A donor with three different masses

The masses along x, y and z are 1, 1.25 and 4. In effective atomic units H = ½p_x² + 0.4p_y² + 0.125p_z² − 1/r. Enclose E, the lowest level with odd parity under x → −x, even parity under y → −y and even parity under z → −z, in the 3D continuum.

Bounds are rounded outwards (lower ones down, upper ones up). Gaps and percentages come from the printed numbers.

Lowering every inverse mass to 0.25 leaves a Coulomb level with n = 2, so E ≥ −1/(2·0.25·2²) ≥ −0.5000. The kinetic energy contains 0.125(p_x² + p_y² + p_z²), 0.275(p_x² + p_y²) and 0.1p_x². Each can take part of the charge, as a Coulomb problem in 3, 2 and 1 dimensions with n ≥ 2, 3/2 and 1. Shares in the ratio 1 : 1.2375 : 0.2 give E ≥ −1/4.875 ≥ −0.2052. From above, the trial function r e^(−λr) with nℓ, abs(m) = 2p, 1 has ⟨H⟩ = 0.405λ² − 0.5λ, and λ = 0.62 gives E ≤ −0.1543.

To prove E ≥ ε, show that H − ε has no negative eigenvalue. For a share t of the kinetic energy, write H − ε = [t(p² + λ²)/2 − 1/r] + W. The bracket is diagonal in the Sturmians, which are Coulomb functions with the common exponent λ and ⟨1/r⟩ = 1. Its entries are tλn − 1, with n = radial nodes + ℓ + 1, so only the first few are negative. W is a sum of squares ‖Xψ‖². Projecting each Xψ on a few Sturmians can only lower it, and leaves a finite matrix (Bazley–Fox).

Take t = 0.25, λ = 1.2 and ε = −0.1801, so that W = 0.375p_x² + 0.275p_y² + 0.0001. Drop the last term, which is positive. Let c₁ to c₈ be ψ's coefficients on (nℓ, abs(m)) = (2p, 1), (3p, 1), (4p, 1), (4f, 3), (4f, 1), (5p, 1), (5f, 3), (5f, 1). The bracket is nonnegative on all others, and on these it gives
  −0.4c₁² − 0.1c₂² + 0.2c₃² + 0.2c₄² + 0.2c₅² + 0.5c₆² + 0.5c₇² + 0.5c₈².
Projected on n ≤ 4, the term in p_x² adds
  0.5286(c₁ + (33/74)c₂ − (8√10/185)c₃ − (18/37)c₄ + 0.3768c₅ − (6√5/185)c₆ − (9√2/74)c₇ + (9√30/370)c₈)²
  + 0.6020(c₂ + (7√10/55)c₃ + (1/33)c₄ − (√15/165)c₅ − (4√5/55)c₆ − (3√2/11)c₇ + (3√30/55)c₈)²
  + 0.5155(c₃ + (√10/42)c₄ − (√6/42)c₅ + (√2/2)c₆ + (2√5/21)c₇ − (2√3/21)c₈)²
  + 0.2571(c₄ + (√2/4)c₇)²
  + 0.2571(c₅ + (√2/4)c₈)²
  + 0.2250(c₆)²
  + 0.2250(c₇)²
  + 0.2250(c₈)².
The term in p_y² adds
  0.1257(c₁ + (3/8)c₂ − (√10/10)c₃ + (3/2)c₄ + (√15/10)c₅ − (3√5/40)c₆ + (3√2/8)c₇ + (√30/40)c₈)²
  + 0.1238(c₂ − (√5/5)c₆ + √2 c₇ + (√30/15)c₈)².
The sum has the diagonal 0.254, 0.749, 0.835, 0.869, 0.553, 1.03, 1.17, 0.853. Eliminating c₈ down to c₁ gives the pivots 0.853, 1.17, 1.01, 0.534, 0.820, 0.716, 0.548, 0.019. With no negative pivots, E ≥ −0.1801.

Now every square is projected on n ≤ N + 1 and ℓ ≤ max ℓ + 1. The upper bound is Rayleigh–Ritz's on n ≤ N, with its own λ, and both are checked in interval arithmetic.
N | max ℓ | functions | λ | t | lower | upper | gap/binding | seconds, given λ
2 | 1 | 1 | 1.2 | 0.25 | −0.184 | −0.154 | 0.18 | 0.08
3 | 2 | 2 | 0.95 | 0.24 | −0.1742 | −0.154 | 0.12 | 0.07
4 | 3 | 5 | 1.1 | 0.25 | −0.1656 | −0.1630 | 0.016 | 0.07
6 | 5 | 14 | 1.1 | 0.24 | −0.16451 | −0.16413 | 0.0023 | 0.08
8 | 7 | 30 | 1.1 | 0.24 | −0.164392 | −0.164331 | 3.7e-4 | 0.08
11 | 10 | 70 | 1.5 | 0.14 | −0.1643578 | −0.1643488 | 5.5e-5 | 0.1
15 | 11 | 154 | 1.5 | 0.14 | −0.16435330 | −0.16435252 | 4.7e-6 | 0.2
21 | 13 | 336 | 2 | 0.082 | −0.164352764 | −0.164352707 | 3.5e-7 | 0.4
The binding energy obeys 0.164352707 ≤ −E ≤ 0.164352764, and relative gaps use its lower end. The earlier lower bounds fall short of the best upper one by 204% (heaviest mass), 25% (split charge) and 9.6% (the worked projection).

At N = 11 and ε = −0.1643578, W = 0.43p_x² + 0.33p_y² + 0.055p_z² + 0.0068578. Without the term in p_x², the bound is −0.52; without p_y², the bound is −0.217; without p_z², the bound is −0.177.

Keeping only the lowest angular momenta, at N = 11 and the same λ, with t searched afresh:
max ℓ | its weight in ψ at N = 21 (uncertified) | lower | upper
1 | 0.9353 | −0.178 | −0.154
3 | 0.0604 | −0.16529 | −0.1632
5 | 0.0040 | −0.164431 | −0.16424
7 | 2.8e-4 | −0.1643626 | −0.164341

The best Ritz function's moments (uncertified), with the first trial's in brackets, are ⟨1/r⟩ ≈ 0.329 (0.310), ⟨x²⟩ ≈ 12.5 (11.7), ⟨y²⟩ ≈ 3.58 (3.90), ⟨z²⟩ ≈ 1.64 (3.90), ⟨p_x²⟩ ≈ 0.218 (0.231), ⟨p_y²⟩ ≈ 0.0840 (0.0769) and ⟨p_z²⟩ ≈ 0.174 (0.0769).

Other levels, bounded the same way:
sector | level | lower | upper | level − E ≥ | ≤
even in x, even in y, even in z | 1 | −0.81300 | −0.81290 | −0.64865 | −0.64854
even in x, even in y, odd in z | 1 | −0.27949 | −0.27947 | −0.11514 | −0.11511
even in x, odd in y, even in z | 1 | −0.18100 | −0.18099 | −0.01665 | −0.01663

The sector's lowest level of H + gp_z² is concave in g, and its slope is the mean ⟨p_z²⟩. So the chords between lower bounds at ±g and E ≤ −0.164352707 enclose that mean.
g | lower at g | lower at −g | mean ≥ | ≤
0.04 | −0.158136487 | −0.172442454 | 0.155 | 0.203
0.004 | −0.163663668 | −0.165059849 | 0.1722 | 0.1768
0.0004 | −0.164283062 | −0.164422647 | 0.17411 | 0.17485